The curvature of the energy in N for the Bose–Hubbard model on a ring of eight sites

The bonds ⟨ij⟩ are 1–2, 1–8, 2–3, 3–4, 4–5, 5–6, 6–7, 7–8. N bosons have H = −Σ t(bᵢ†bⱼ + bⱼ†bᵢ) + Σ U nᵢ(nᵢ − 1)/2. With E(N) the lowest eigenvalue, is G = E(N + 1) + E(N − 1) − 2E(N) positive?
  (a) N = 2; t = 1; U = 6
  (b) N = 2; t = 1; U = 1

Bounds are rounded outwards (lower ones down, upper ones up). Percentages come from the rounded numbers as printed.

(a) Take N = 1. Use the symmetric wavefunction ψ of the N positions, labelled by the sites' occupations. A hop from a site with n bosons then carries a factor n. No off-diagonal element is positive, so by Perron–Frobenius some ground state is nonnegative and has every symmetry. Up to the site permutations (1 2 3 4 5 6 7 8) and (1 3)(4 8)(5 7), the amplitudes (with their weights) are ψ₁ on 10000000 (8). The weight w counts the configurations that share an amplitude, times N!/Π nᵢ!. H is symmetric for the squared norm Σ wψ², and ⟨H⟩ = Σ wψ(Hψ)/Σ wψ². On the amplitudes, H acts as
  (Hψ)₁ = −2ψ₁
So E(1) = −2.

Take N = 2. The amplitudes (with their weights) are ψ₁ on 20000000 (8), ψ₂ on 11000000 (16), ψ₃ on 10100000 (16), ψ₄ on 10010000 (16), ψ₅ on 10001000 (8). Now
  (Hψ)₁ = 6ψ₁ − 4ψ₂
  (Hψ)₂ = −2ψ₁ − 2ψ₃
  (Hψ)₃ = −2ψ₂ − 2ψ₄
  (Hψ)₄ = −2ψ₃ − 2ψ₅
  (Hψ)₅ = −4ψ₄
For any positive ψ, the lowest level is a weighted average of the entry-by-entry ratios Hψ/ψ, as the overlap of ψ with that nonnegative ground state shows. So the least ratio is a lower bound (Barta), while ⟨H⟩ is an upper bound. ψ = (8, 19, 28, 34, 36) gives Hψ = (−28, −72, −106, −128, −136), with ratios of about −3.5, −3.79, −3.79, −3.76, −3.78. The least gives E(2) ≥ −72/19 ≥ −3.7895, and ⟨H⟩ = (−1792 − 21888 − 47488 − 69632 − 39168)/(512 + 5776 + 12544 + 18496 + 10368) ≤ −3.7732.

Take N = 3. The amplitudes (with their weights) are ψ₁ on 30000000 (8), ψ₂ on 21000000 (48), ψ₃ on 20100000 (48), ψ₄ on 20010000 (48), ψ₅ on 20001000 (24), ψ₆ on 11100000 (48), ψ₇ on 11010000 (96), ψ₈ on 11001000 (96), ψ₉ on 10101000 (48), ψ₁₀ on 10100100 (48). Now
  (Hψ)₁ = 18ψ₁ − 6ψ₂
  (Hψ)₂ = −ψ₁ + 4ψ₂ − ψ₃ − 2ψ₆
  (Hψ)₃ = −ψ₂ + 6ψ₃ − ψ₄ − 2ψ₆ − 2ψ₇
  (Hψ)₄ = −ψ₃ + 6ψ₄ − ψ₅ − 2ψ₇ − 2ψ₈
  (Hψ)₅ = −2ψ₄ + 6ψ₅ − 4ψ₈
  (Hψ)₆ = −2ψ₂ − 2ψ₃ − 2ψ₇
  (Hψ)₇ = −ψ₃ − ψ₄ − ψ₆ − ψ₇ − ψ₈ − ψ₉
  (Hψ)₈ = −ψ₄ − ψ₅ − ψ₇ − ψ₈ − ψ₉ − ψ₁₀
  (Hψ)₉ = −2ψ₇ − 2ψ₈ − 2ψ₁₀
  (Hψ)₁₀ = −2ψ₈ − 2ψ₉ − 2ψ₁₀
ψ = (1, 3, 6, 8, 9, 10, 16, 20, 24, 27) gives Hψ = (0, −15, −27, −39, −42, −50, −84, −104, −126, −142), with ratios of about 0, −5, −4.5, −4.875, −4.67, −5, −5.25, −5.2, −5.25, −5.26. The least gives E(3) ≥ −142/27 ≥ −5.2593, and ⟨H⟩ = (−2160 − 7776 − 14976 − 9072 − 24000 − 129024 − 199680 − 145152 − 184032)/(8 + 432 + 1728 + 3072 + 1944 + 4800 + 24576 + 38400 + 27648 + 34992) ≤ −5.2025.

Hence G ≥ −5.2593 − 2 − 2·(−3.7732) = 0.2871 and G ≤ −5.2025 − 2 − 2·(−3.7895) = 0.3765, a range of 26% of the uncertified numerical value 0.341. So G > 0, and at any chemical potential μ strictly between −1.7732 and −1.4861, E − μN is lower at N = 2 than at 1 or 3.

(b) Take N = 1. Up to the site permutations (1 2 3 4 5 6 7 8) and (1 3)(4 8)(5 7), the amplitudes (with their weights) are ψ₁ on 10000000 (8). Now
  (Hψ)₁ = −2ψ₁
So E(1) = −2.

Take N = 2. The amplitudes (with their weights) are ψ₁ on 20000000 (8), ψ₂ on 11000000 (16), ψ₃ on 10100000 (16), ψ₄ on 10010000 (16), ψ₅ on 10001000 (8). Now
  (Hψ)₁ = ψ₁ − 4ψ₂
  (Hψ)₂ = −2ψ₁ − 2ψ₃
  (Hψ)₃ = −2ψ₂ − 2ψ₄
  (Hψ)₄ = −2ψ₃ − 2ψ₅
  (Hψ)₅ = −4ψ₄
ψ = (18, 22, 25, 27, 28) gives Hψ = (−70, −86, −98, −106, −108), with ratios of about −3.89, −3.91, −3.92, −3.93, −3.86. The least gives E(2) ≥ −106/27 ≥ −3.9260, and ⟨H⟩ = (−10080 − 30272 − 39200 − 45792 − 24192)/(2592 + 7744 + 10000 + 11664 + 6272) = −4673/1196 ≤ −3.9071.

Take N = 3. The amplitudes (with their weights) are ψ₁ on 30000000 (8), ψ₂ on 21000000 (48), ψ₃ on 20100000 (48), ψ₄ on 20010000 (48), ψ₅ on 20001000 (24), ψ₆ on 11100000 (48), ψ₇ on 11010000 (96), ψ₈ on 11001000 (96), ψ₉ on 10101000 (48), ψ₁₀ on 10100100 (48). Now
  (Hψ)₁ = 3ψ₁ − 6ψ₂
  (Hψ)₂ = −ψ₁ − ψ₂ − ψ₃ − 2ψ₆
  (Hψ)₃ = −ψ₂ + ψ₃ − ψ₄ − 2ψ₆ − 2ψ₇
  (Hψ)₄ = −ψ₃ + ψ₄ − ψ₅ − 2ψ₇ − 2ψ₈
  (Hψ)₅ = −2ψ₄ + ψ₅ − 4ψ₈
  (Hψ)₆ = −2ψ₂ − 2ψ₃ − 2ψ₇
  (Hψ)₇ = −ψ₃ − ψ₄ − ψ₆ − ψ₇ − ψ₈ − ψ₉
  (Hψ)₈ = −ψ₄ − ψ₅ − ψ₇ − ψ₈ − ψ₉ − ψ₁₀
  (Hψ)₉ = −2ψ₇ − 2ψ₈ − 2ψ₁₀
  (Hψ)₁₀ = −2ψ₈ − 2ψ₉ − 2ψ₁₀
ψ = (14, 20, 25, 28, 30, 27, 32, 35, 37, 39) gives Hψ = (−78, −113, −141, −161, −166, −154, −184, −201, −212, −222), with ratios of about −5.57, −5.65, −5.64, −5.75, −5.53, −5.70, −5.75, −5.74, −5.73, −5.69. The least gives E(3) ≥ −23/4 = −5.75, and ⟨H⟩ = (−8736 − 108480 − 169200 − 216384 − 119520 − 199584 − 565248 − 675360 − 376512 − 415584)/(1568 + 19200 + 30000 + 37632 + 21600 + 34992 + 98304 + 117600 + 65712 + 73008) ≤ −5.7136.

Hence G ≥ −5.75 − 2 − 2·(−3.9071) = 0.0642 and G ≤ −5.7136 − 2 − 2·(−3.926) = 0.1384, a range of 73% of the numerical value 0.101. So G > 0, and at any chemical potential μ strictly between −1.9071 and −1.8429, E − μN is lower at N = 2 than at 1 or 3.